A one-dimensional mixture of three Bose gases and one Fermi gas with contact repulsion

Spinless particles fill an infinite line, with ħ = 1, total density 1 and pair potentials λc δ(x − x′). We bound the ground-state energy per particle, E, at λ = 0.05, 0.2, 1 and 10.

Species | Density | Mass | c with A | c with B | c with C | c with D
A (boson) | 0.2 | 1 | 2 | 2 | 2 | 2
B (boson) | 0.2 | 1 | 2 | 5 | 2 | 0
C (boson) | 0.3 | 1 | 2 | 2 | 2 | 2
D (fermion) | 0.3 | 1 | 2 | 0 | 2 | –

Bounds on E and e(γ) are rounded outwards (lower ones down, upper ones up). Gaps come from the printed numbers.

A Lieb–Liniger gas of density n, inverse mass μ and coupling g has the energy density μn³e(γ)/2, with γ = g/(μn). Here e rises from γ at weak coupling to π²/3, and is enclosed from its integral equation, at the unrounded γ. The lowest state of any symmetry is bosonic, so this is a lower bound for any set of species that share μ and g. Split H into such pieces, where the μ's of those that hold a species add to at most its 1/mass, and the g's of those that hold a pair to at most its λc. The pieces' energies add to a lower bound. Like fermions never meet, so their coupling counts as ∞.

λ | Piece | n | μ | g | γ | e(γ) ≥ | Energy
0.05 | ABC | 0.7 | 0.78 | 0.1 | 0.183 | 0.1520 | 0.02033
0.05 | B | 0.2 | 0.22 | 0.15 | 3.41 | 1.454 | 0.00128
0.05 | D | 0.3 | 1 | ∞ | ∞ | 3.289 | 0.04440
So E ≥ 0.0660. Unused coupling: AD 0.1, CD 0.1.
0.2 | ABC | 0.7 | 0.9 | 0.32 | 0.508 | 0.3708 | 0.0572
0.2 | ACD | 0.8 | 0.087 | 0.076 | 1.09 | 0.6833 | 0.0152
0.2 | A | 0.2 | 0.013 | 0.004 | 1.54 | 0.8778 | 0.00005
0.2 | B | 0.2 | 0.1 | 0.68 | 34.0 | 2.935 | 0.0012
0.2 | C | 0.3 | 0.013 | 0.004 | 1.03 | 0.6516 | 0.0001
0.2 | D | 0.3 | 0.913 | ∞ | ∞ | 3.289 | 0.0405
So E ≥ 0.114. Unused coupling: AB 0.08, AC 0.004, AD 0.324, BC 0.08, CD 0.324.
1 | ACD | 0.8 | 1 | 2 | 2.50 | 1.211 | 0.3100
1 | B | 0.2 | 1 | 5 | 25.0 | 2.823 | 0.0113
So E ≥ 0.321. Unused coupling: AB 2, BC 2.
10 | ACD | 0.8 | 1 | 20 | 25.0 | 2.823 | 0.7227
10 | B | 0.2 | 1 | 50 | 250 | 3.237 | 0.0129
So E ≥ 0.735. Unused coupling: AB 20, BC 20.

From above, a group of species shares one Lieb–Liniger wavefunction, with μ averaged over its particles and g over its pairs. Groups that overlap are independent, and add the mean field λc n n′ for each two of their species. Separate domains divide the line; n is then the density inside one, and its energy is weighted by its share.

λ | Group | Domain (share) | n | μ | g | γ | e(γ) ≤ | Energy
0.05 | ABC | 1 (1) | 0.7 | 1 | 11/98 | 0.160 | 0.1348 | 0.02312
0.05 | D | 1 (1) | 0.3 | 1 | ∞ | ∞ | 3.290 | 0.04442
Mean field adds 0.01500, so E ≤ 0.0826.
0.2 | ABC | 1 (1) | 0.7 | 1 | 22/49 | 0.641 | 0.4498 | 0.0771
0.2 | D | 1 (1) | 0.3 | 1 | ∞ | ∞ | 3.290 | 0.0444
Mean field adds 0.0600, so E ≤ 0.182.
1 | AC | 1 (0.48) | 25/24 | 1 | 2 | 1.92 | 1.023 | 0.2775
1 | B | 2 (0.52) | 5/13 | 1 | 5 | 13.0 | 2.486 | 0.0368
1 | D | 2 (0.52) | 15/26 | 1 | ∞ | ∞ | 3.290 | 0.1643
So E ≤ 0.479.
10 | AC | 1 (0.59) | 50/59 | 1 | 20 | 23.6 | 2.800 | 0.5027
10 | B | 2 (0.41) | 20/41 | 1 | 50 | 103 | 3.166 | 0.0753
10 | D | 2 (0.41) | 30/41 | 1 | ∞ | ∞ | 3.290 | 0.2642
So E ≤ 0.843.

Method | λ = 0.05 | λ = 0.2 | λ = 1 | λ = 10
E ≥, pieces of one species (0.03 s per λ) | 0.0523 | 0.066 | 0.091 | 0.111
E ≥, pieces of up to two species (0.09 s) | 0.0600 | 0.090 | 0.211 | 0.413
E ≥, pieces of up to three species (0.1 s) | 0.0660 | 0.114 | 0.321 | 0.735
E ≥, pieces of up to four species (0.1 s) | 0.0660 | 0.114 | 0.321 | 0.735
E ≤, all independent | 0.0834 | 0.191 | 0.713 | 6.312
E ≤, one group | 1.6450 | 1.645 | 1.645 | 1.645
E ≤, all apart | 0.1886 | 0.371 | 0.806 | 1.472
E ≤, best grouping | 0.0826 | 0.182 | 0.479 | 0.843
best gap/upper bound | 20% | 37% | 33% | 13%